Certified bond orders and charges of a 10-site piece of the triangular lattice in the Hubbard model

The sites, with one orbital each, lie on a triangular grid:

   1
 2   3
   4   5   6   7
     8   9  10

The 17 nearest-neighbour bonds are 1–2–…–7, 8–9–10, 1–3, 2–4, 3–5, 4–8, 5–8, 5–9, 6–9, 6–10 and 7–10. The Hamiltonian is H = −t Σ hᵢⱼ + Σ εᵢnᵢ + U Σ nᵢ↑nᵢ↓, where hᵢⱼ = Σσ (c†ᵢσ cⱼσ + h.c.) hops along a bond. Here t = −1 and U = 6, so energies are in units of |t|. The site energy εᵢ is 2 on site 5, and 0 elsewhere.

Consider the lowest state of this finite lattice model with 10 electrons and total spin S = Sᶻ = 0, or the equal mixture if there are several. We bound its expectation values of 12 local operators X, such as h₂₃, n₈, n₅↑n₅↓ and S₁·S₂. A bond's order is ⟨hᵢⱼ⟩/2.

Bounds are rounded outwards (lower ones down, upper ones up, after a tiny safety margin that can shift even round values). Ratios and percentages come from the printed numbers.

The one-electron levels are −2, −1.562, −1.444, −1, −0.743, 0, 0.272, 1.580, 2.562 and 4.335, so 10 free electrons close a shell below a gap of 0.743. Site by site, the frontier orbitals are (0.51, −0.28, −0.10, −0.20, 0.04, −0.10, 0.51, 0.48, −0.20, −0.28) at −0.743 and (0.50, 0, 0, −0.50, 0, 0, −0.50, 0, 0.50, 0) at 0. A Lanczos vector of spin 0 over 63,504 determinants shows that the lowest singlet has ⟨H⟩ ≤ −3.2363, against −2.2935 for the best determinant found, a correlation energy of 0.9428. So that singlet's ⟨X⟩ lies between the least and greatest values over all moments that obey its ceiling on ⟨H⟩, make ⟨A†B⟩ a positive semidefinite matrix, and have ⟨A†Z⟩ = 0 for Z = Σnᵢ − 10 and the total Sᶻ and S⁺. They are also invariant under spin rotations and the symmetry (1↔7, 2↔10, 3↔6, 4↔9). A and B run over 1, cᵢσ, nᵢ, nᵢ↑nᵢ↓, cᵢ↑cᵢ↓ and the spins Sᵢ and the families below, together with adjoints, spin-rotated images and i ↔ j.

level | added | moments | ⟨H⟩ ≥ | room under the ceiling | room/correlation energy | seconds for all X
1 | nᵢ↓cᵢ↑ on the 10 sites | 254 | −5.5245 | 2.2882 | 243% | 1.8
2 | Sᶻᵢcⱼ↑ + S⁻ᵢcⱼ↓ on the 17 bonds | 761 | −4.0488 | 0.8125 | 86% | 12
3 | Sᶻᵢcₖ↑ + S⁻ᵢcₖ↓ on the 14 pairs i, k two bonds apart; S⁺ᵢcⱼ↓ on the 17 bonds | 1571 | −3.7827 | 0.5464 | 58% | 76
4 | stationarity conditions, ⟨[H, A†B]⟩ = 0, true of any eigenstate, for A and B of the form cᵢ↑ or nᵢ↓cᵢ↑ | 1637 | −3.7801 | 0.5438 | 58% | 88

Each end of each interval on ⟨X⟩ has its own verified certificate.

X | free electrons | level 1 | level 2 | level 3 | level 4 | symmetry-averaged trial state
h₁₂ | −1.146 | [−1.82, 0.61] | [−1.56, 0.13] | [−1.475, 0.026] | [−1.451, −0.012] | −0.895
h₁₃ | −1.067 | [−1.78, 0.62] | [−1.50, 0.15] | [−1.399, 0.045] | [−1.373, −0.001] | −0.570
h₂₃ | −1.053 | [−1.70, 0.60] | [−1.33, 0.19] | [−1.202, 0.116] | [−1.179, 0.054] | −0.135
h₂₄ | −0.918 | [−1.72, 0.68] | [−1.46, 0.12] | [−1.354, 0.021] | [−1.330, −0.016] | −0.569
h₃₄ | −0.577 | [−1.62, 0.70] | [−1.30, 0.27] | [−1.165, 0.185] | [−1.137, 0.123] | −0.526
h₂₃ − h₁₂ | 0.093 | [−1.72, 1.87] | [−1.07, 1.40] | [−0.888, 1.286] | [−0.851, 1.216] | 0.760
n₅ | 0.311 | [0.16, 1.48] | [0.39, 1.21] | [0.484, 1.147] | [0.595, 1.030] | 0.834
n₈ | 0.921 | [0.38, 1.72] | [0.65, 1.41] | [0.723, 1.338] | [0.827, 1.240] | 1.045
n₅↑n₅↓ | 0.024 | [−0.01, 0.51] | [−0.01, 0.28] | [−0.001, 0.225] | [0.000, 0.178] | 0.029
n₈↑n₈↓ | 0.212 | [−0.01, 0.73] | [−0.01, 0.43] | [−0.001, 0.362] | [0.002, 0.305] | 0.101
S₁·S₂ | −0.123 | [−0.75, 0.75] | [−0.71, 0.23] | [−0.692, 0.209] | [−0.681, 0.209] | −0.507
S₂·S₃ | −0.104 | [−0.74, 0.74] | [−0.62, 0.23] | [−0.549, 0.217] | [−0.548, 0.216] | 0.136

No level proves that ⟨h₂₃⟩ > ⟨h₁₂⟩ or that the interaction lowers ⟨S₁·S₂⟩, as in the trial state. Subtracting level 4's intervals of h₂₃ and h₁₂ would give [−1.167, 1.505], 1.29 times as wide as bounding the difference itself. Stationarity narrows the intervals by 0.3% for S₂·S₃ up to 34% for n₅.

A worse trial state raises the ceiling. At level 3 the interval for h₁₂ then grows like this:

ceiling raised by | room | interval | width/√room
0 | 0.5464 | [−1.475, 0.026] | 2.0
0.5 | 1.0464 | [−1.668, 0.243] | 1.9
2 | 2.5464 | [−1.922, 0.710] | 1.6
8 | 8.5464 | [−2.001, 1.802] | 1.3

From the first row to the third, the width goes as the room to the power 0.36.